25 free fermions in a polyomino of 14 squares

· A B · ·
· C D E F
· G H I J
K L M N ·

A to N are unit squares. Spinless fermions fill the lowest 25 levels λₙ of the continuum −∇² in their union, which has hard walls. Bound each level and the total energy. What would spin change?

Bounds are rounded outwards (lower ones down, upper ones up). Gaps and percentages come from the printed bounds.

With area 14, the Li–Yau bound on the sum is 2π×25²/14 ≥ 280.4. Cutting the region into rectangles, and freeing each side that isn't entirely wall, lowers every level. A rectangle's levels are π² times the sum of (half-waves/length)² along x and y:

piece | size | hard on | levels/π²
ABCDGH | 2×3 | left, top | (1/4)² + (1/6)² = 13/144; (1/4)² + (1/2)² = 5/16; (3/4)² + (1/6)² = 85/144; (1/4)² + (5/6)² = 109/144; (3/4)² + (1/2)² = 13/16; (3/4)² + (5/6)² = 181/144; (1/4)² + (7/6)² = 205/144; (5/4)² + (1/6)² = 229/144; (5/4)² + (1/2)² = 29/16; (3/4)² + (7/6)² = 277/144; (5/4)² + (5/6)² = 325/144; (1/4)² + (3/2)² = 37/16; too high: (3/4)² + (3/2)² = 45/16
EFIJ | 2×2 | right, top | (1/4)² + (1/4)² = 1/8; (1/4)² + (3/4)² = 5/8; (3/4)² + (1/4)² = 5/8; (3/4)² + (3/4)² = 9/8; (1/4)² + (5/4)² = 13/8; (5/4)² + (1/4)² = 13/8; (3/4)² + (5/4)² = 17/8; (5/4)² + (3/4)² = 17/8; too high: (1/4)² + (7/4)² = 25/8
KLMN | 4×1 | left, right, bottom | (1/4)² + (1/2)² = 5/16; (1/2)² + (1/2)² = 1/2; (3/4)² + (1/2)² = 13/16; 1 + (1/2)² = 5/4; (5/4)² + (1/2)² = 29/16; (1/4)² + (3/2)² = 37/16; too high: (1/2)² + (3/2)² = 5/2

Hard partitions raise every level:

piece | size | levels/π²
ABCDGHLM | 2×4 | (1/2)² + (1/4)² = 5/16; (1/2)² + (1/2)² = 1/2; (1/2)² + (3/4)² = 13/16; 1 + (1/4)² = 17/16; (1/2)² + 1 = 5/4; 1 + (1/2)² = 5/4; 1 + (3/4)² = 25/16; (1/2)² + (5/4)² = 29/16; 1 + 1 = 2; (3/2)² + (1/4)² = 37/16; (1/2)² + (3/2)² = 5/2; (3/2)² + (1/2)² = 5/2; 1 + (5/4)² = 41/16; (3/2)² + (3/4)² = 45/16; 1 + (3/2)² = 13/4; (3/2)² + 1 = 13/4; too high: (1/2)² + (7/4)² = 53/16
EFIJ | 2×2 | (1/2)² + (1/2)² = 1/2; (1/2)² + 1 = 5/4; 1 + (1/2)² = 5/4; 1 + 1 = 2; (1/2)² + (3/2)² = 5/2; (3/2)² + (1/2)² = 5/2; 1 + (3/2)² = 13/4; (3/2)² + 1 = 13/4; too high: (1/2)² + 2² = 17/4
K, N | 1×1 | 1 + 1 = 2; too high: 1 + 2² = 5

Crouzeix–Raviart levels μₙ on triangles of diameter at most h give 1/λₙ ≤ 1/μₙ + (0.1893h)² (Liu). This proves λ₃₂ ≥ 35.5, which lets the Lehmann–Goerisch method turn 31 piecewise polynomial Ritz functions into lower bounds. Level by level, there are four lower bounds and two upper ones:

n | ≥ cut | ≥ enclosing 5×4 box | ≥ Liu | ≥ Lehmann | ≤ Ritz | ≤ partitioned
1 | 0.89 | 1.01 | 1.73 | 1.74322 | 1.74323 | 3.09
2 | 1.23 | 2.19 | 3.81 | 3.82673 | 3.82674 | 4.94
3 | 3.08 | 2.86 | 4.17 | 4.18423 | 4.18424 | 4.94
4 | 3.08 | 4.04 | 6.45 | 6.47430 | 6.47432 | 8.02
5 | 4.93 | 4.16 | 6.90 | 6.92931 | 6.92932 | 10.49
6 | 5.82 | 5.94 | 8.31 | 8.36416 | 8.36418 | 12.34
7 | 6.16 | 6.02 | 10.14 | 10.21641 | 10.21643 | 12.34
8 | 6.16 | 6.93 | 10.84 | 10.90546 | 10.90548 | 12.34
9 | 7.47 | 7.13 | 11.58 | 11.64623 | 11.64625 | 12.34
10 | 8.01 | 8.78 | 12.53 | 12.60814 | 12.60816 | 15.43
11 | 8.01 | 9.10 | 13.16 | 13.25208 | 13.25210 | 17.89
12 | 11.10 | 10.26 | 15.36 | 15.45530 | 15.45531 | 19.74
13 | 12.33 | 10.48 | 15.95 | 16.04697 | 16.04699 | 19.74
14 | 12.40 | 11.44 | 17.00 | 17.15650 | 17.15653 | 19.74
15 | 14.05 | 11.86 | 17.23 | 17.37059 | 17.37062 | 19.74
16 | 15.69 | 12.33 | 19.60 | 19.73920 | 19.73921 | 22.83
17 | 16.03 | 13.42 | 19.73 | 19.93993 | 19.94001 | 24.68
18 | 16.03 | 14.82 | 20.60 | 20.77640 | 20.77643 | 24.68
19 | 17.88 | 15.42 | 22.87 | 23.12802 | 23.12811 | 24.68
20 | 17.88 | 15.81 | 23.88 | 24.15071 | 24.15083 | 24.68
21 | 18.98 | 16.18 | 23.95 | 24.22344 | 24.22359 | 25.30
22 | 20.97 | 16.67 | 24.61 | 24.85834 | 24.85854 | 27.76
23 | 20.97 | 17.00 | 25.79 | 26.08290 | 26.08318 | 32.08
24 | 22.27 | 18.97 | 27.05 | 27.35279 | 27.35316 | 32.08
25 | 22.82 | 19.73 | 28.60 | 28.97244 | 28.97302 | 32.08

Below, bracketing sums the cut and partitioned columns, and the finer Liu row and the last row sum theirs. The other rows are separate runs. Rows with a polynomial degree use Lehmann–Goerisch and Ritz, on meshes that are plain or graded towards the re-entrant corners. Liu's totals are compared with the last upper bound.

method | size | total ≥ | total ≤ | gap/upper | time
bracketing | 3 and 4 pieces | 294 | 464 | 37% | –
Liu, h = 0.35 | 636 edges | 349.0 | – | 12% | 80 ms
Liu, h = 0.088 | 10608 edges | 391.8 | – | 0.91% | 1.6 s
degree 2 | 189 functions | no bound, as Ritz value 31 is 37.30 | 411.2 | – | 10 ms
degree 3 | 451 functions | 392.9 | 396.4 | 0.88% | 40 ms
degree 3, graded | 757 functions | 394.0 | 396.0 | 0.51% | 70 ms
degree 5, graded | 3051 functions | 395.4038 | 395.4060 | 0.00056% | 0.3 s

With spin ½, the 25 particles can share orbitals.

up, down | lower | upper | share of the polarized energy
24, 1 | 368.17 | 368.18 | 93%
23, 2 | 344.64 | 344.65 | 87%
22, 3 | 322.74 | 322.76 | 82%
21, 4 | 304.36 | 304.37 | 77%
20, 5 | 287.07 | 287.08 | 73%
19, 6 | 271.28 | 271.29 | 69%
18, 7 | 258.37 | 258.38 | 65%
17, 8 | 248.50 | 248.51 | 63%
16, 9 | 240.20 | 240.21 | 61%
15, 10 | 233.07 | 233.08 | 59%
14, 11 | 228.95 | 228.96 | 58%
13, 12 | 227.25 | 227.26 | 57%